Closed walks for free fermions on a graph of eleven sites and 15 bonds

Each site has one fermion mode, and the number of particles is free. Enclose the lowest eigenvalue E₀ of
  (a) H = (−c₁†c₂ − c₁†c₃ − 2c₁†c₄ − 2c₂†c₅ − c₂†c₆ − 2c₃†c₇ − c₃†c₈ − 2c₄†c₆ − 2c₄†c₈ − c₅†c₉ − c₆†c₁₀ − c₇†c₉ − c₈†c₁₀ − c₉†c₁₁ − 2c₁₀†c₁₁ + h.c.)
  (b) H = (−c₁†c₂ − c₁†c₃ − c₁†c₄ − c₂†c₅ − c₂†c₆ − c₃†c₇ − c₃†c₈ − c₄†c₆ − c₄†c₈ − c₅†c₉ − c₆†c₁₀ − c₇†c₉ − c₈†c₁₀ − c₉†c₁₁ − c₁₀†c₁₁ + h.c.)

Bounds, including intermediate ones, are rounded outwards (lower ones down, upper ones up). Percentages come from the rounded numbers as printed.

(a) Let T be the one-particle matrix. Filling its negative levels gives E₀ = (tr T − S)/2, with S = tr |T|. S is bounded through the traces of powers of T, which are sums over closed walks. Here tr T = 0. Applied to each site's unit vector, T, T² and T³ give
  site 1 (and 6, 8, in another order): (0, −1, −1, −2, 0, 0, 0, 0, 0, 0, 0), (6, 0, 0, 0, 2, 5, 2, 5, 0, 0, 0), (0, −15, −15, −32, 0, 0, 0, 0, −4, −10, 0)
  site 2 (and 3, 10): (−1, 0, 0, 0, −2, −1, 0, 0, 0, 0, 0), (0, 6, 1, 4, 0, 0, 0, 0, 2, 1, 0), (−15, 0, 0, 0, −14, −15, −4, −10, 0, 0, −4)
  site 4: (−2, 0, 0, 0, 0, −2, 0, −2, 0, 0, 0), (0, 4, 4, 12, 0, 0, 0, 0, 0, 4, 0), (−32, 0, 0, 0, −8, −32, −8, −32, 0, 0, −8)
  site 5 (and 7, 11): (0, −2, 0, 0, 0, 0, 0, 0, −1, 0, 0), (2, 0, 0, 0, 5, 2, 1, 0, 0, 0, 1), (0, −14, −4, −8, 0, 0, 0, 0, −7, −4, 0)
  site 9: (0, 0, 0, 0, −1, 0, −1, 0, 0, 0, −1), (0, 2, 2, 0, 0, 0, 0, 0, 3, 2, 0), (−4, 0, 0, 0, −7, −4, −7, −4, 0, 0, −7)
Their squared norms add up to tr T² = 3·6 + 3·6 + 12 + 3·5 + 3 = 66, tr T⁴ = 3·94 + 3·58 + 192 + 3·35 + 21 = 774 and tr T⁶ = 3·1590 + 3·778 + 3264 + 3·341 + 195 = 11586. By Hölder's inequality, √((tr T²)³/tr T⁴) ≤ S ≤ √(n tr T²) for n sites. That is √(66³/774) ≤ S ≤ √(11·66), or 19.2728 ≤ S ≤ 26.9444.

By the rows' sums of absolute values, every level has a size x between 0 and 6. Sum over the levels a polynomial that is nonnegative there, and whose only odd power is x:
  (x − 2)²(6 − x)(x + 10) = −x⁴ + 72x² − 256x + 240, so S ≤ (−774 + 72·66 + 240·11)/256 = 3309/128 ≤ 25.8516
  (x² − 6x + 7)²(x² + 12x + 43) = x⁶ − 51x⁴ + 1191x² − 3024x + 2107, so S ≤ (11586 − 51·774 + 1191·66 + 2107·11)/3024 ≤ 24.4362
  x(x − 3)²(6 − x)(2x² + 24x + 81) = −2x⁶ + 117x⁴ − 2349x² + 4374x, so S ≥ (2·11586 − 117·774 + 2349·66)/4374 ≥ 20.0384
Finally, E₀ = −S/2.

Hence −12.2181 ≤ E₀ ≤ −10.0192, a gap of 22% of the upper bound's depth below the spectrum's mean (at 0). Numerically (uncertified) E₀ ≈ −10.9987, so the lower bound has 55% of the slack.

(b) Here tr T = 0. Applied to each site's unit vector, T, T² and T³ give
  site 1 (and 6, 8): (0, −1, −1, −1, 0, 0, 0, 0, 0, 0, 0), (3, 0, 0, 0, 1, 2, 1, 2, 0, 0, 0), (0, −6, −6, −7, 0, 0, 0, 0, −2, −4, 0)
  site 2 (and 3, 10): (−1, 0, 0, 0, −1, −1, 0, 0, 0, 0, 0), (0, 3, 1, 2, 0, 0, 0, 0, 1, 1, 0), (−6, 0, 0, 0, −4, −6, −2, −4, 0, 0, −2)
  site 4: (−1, 0, 0, 0, 0, −1, 0, −1, 0, 0, 0), (0, 2, 2, 3, 0, 0, 0, 0, 0, 2, 0), (−7, 0, 0, 0, −2, −7, −2, −7, 0, 0, −2)
  site 5 (and 7, 11): (0, −1, 0, 0, 0, 0, 0, 0, −1, 0, 0), (1, 0, 0, 0, 2, 1, 1, 0, 0, 0, 1), (0, −4, −2, −2, 0, 0, 0, 0, −4, −2, 0)
  site 9: (0, 0, 0, 0, −1, 0, −1, 0, 0, 0, −1), (0, 1, 1, 0, 0, 0, 0, 0, 3, 1, 0), (−2, 0, 0, 0, −4, −2, −4, −2, 0, 0, −4)
So tr T² = 3·3 + 3·3 + 3 + 3·2 + 3 = 30, tr T⁴ = 3·19 + 3·16 + 21 + 3·8 + 12 = 162 and tr T⁶ = 3·141 + 3·112 + 159 + 3·44 + 60 = 1110. By Hölder's inequality, √(30³/162) ≤ S ≤ √(11·30), or 12.9099 ≤ S ≤ 18.1660.

Now x ≤ 3:
  (2x − 3)²(3 − x)(x + 6) = −4x⁴ + 99x² − 243x + 162, so S ≤ (−4·162 + 99·30 + 162·11)/243 = 152/9 ≤ 16.8889
  (2x² − 7x + 5)²(4x² + 28x + 59) = 16x⁶ − 272x⁴ + 2211x² − 3430x + 1475, so S ≤ (16·1110 − 272·162 + 2211·30 + 1475·11)/3430 ≤ 16.3998
  x(x − 2)²(3 − x)(7x² + 49x + 100) = −7x⁶ + 131x⁴ − 1012x² + 1200x, so S ≥ (7·1110 − 131·162 + 1012·30)/1200 = 14.09
Finally, E₀ = −S/2.

Hence −8.1999 ≤ E₀ ≤ −7.045, a gap of 16% of the upper bound's depth below the spectrum's mean (at 0). Numerically E₀ ≈ −7.3889, so the lower bound has 70% of the slack.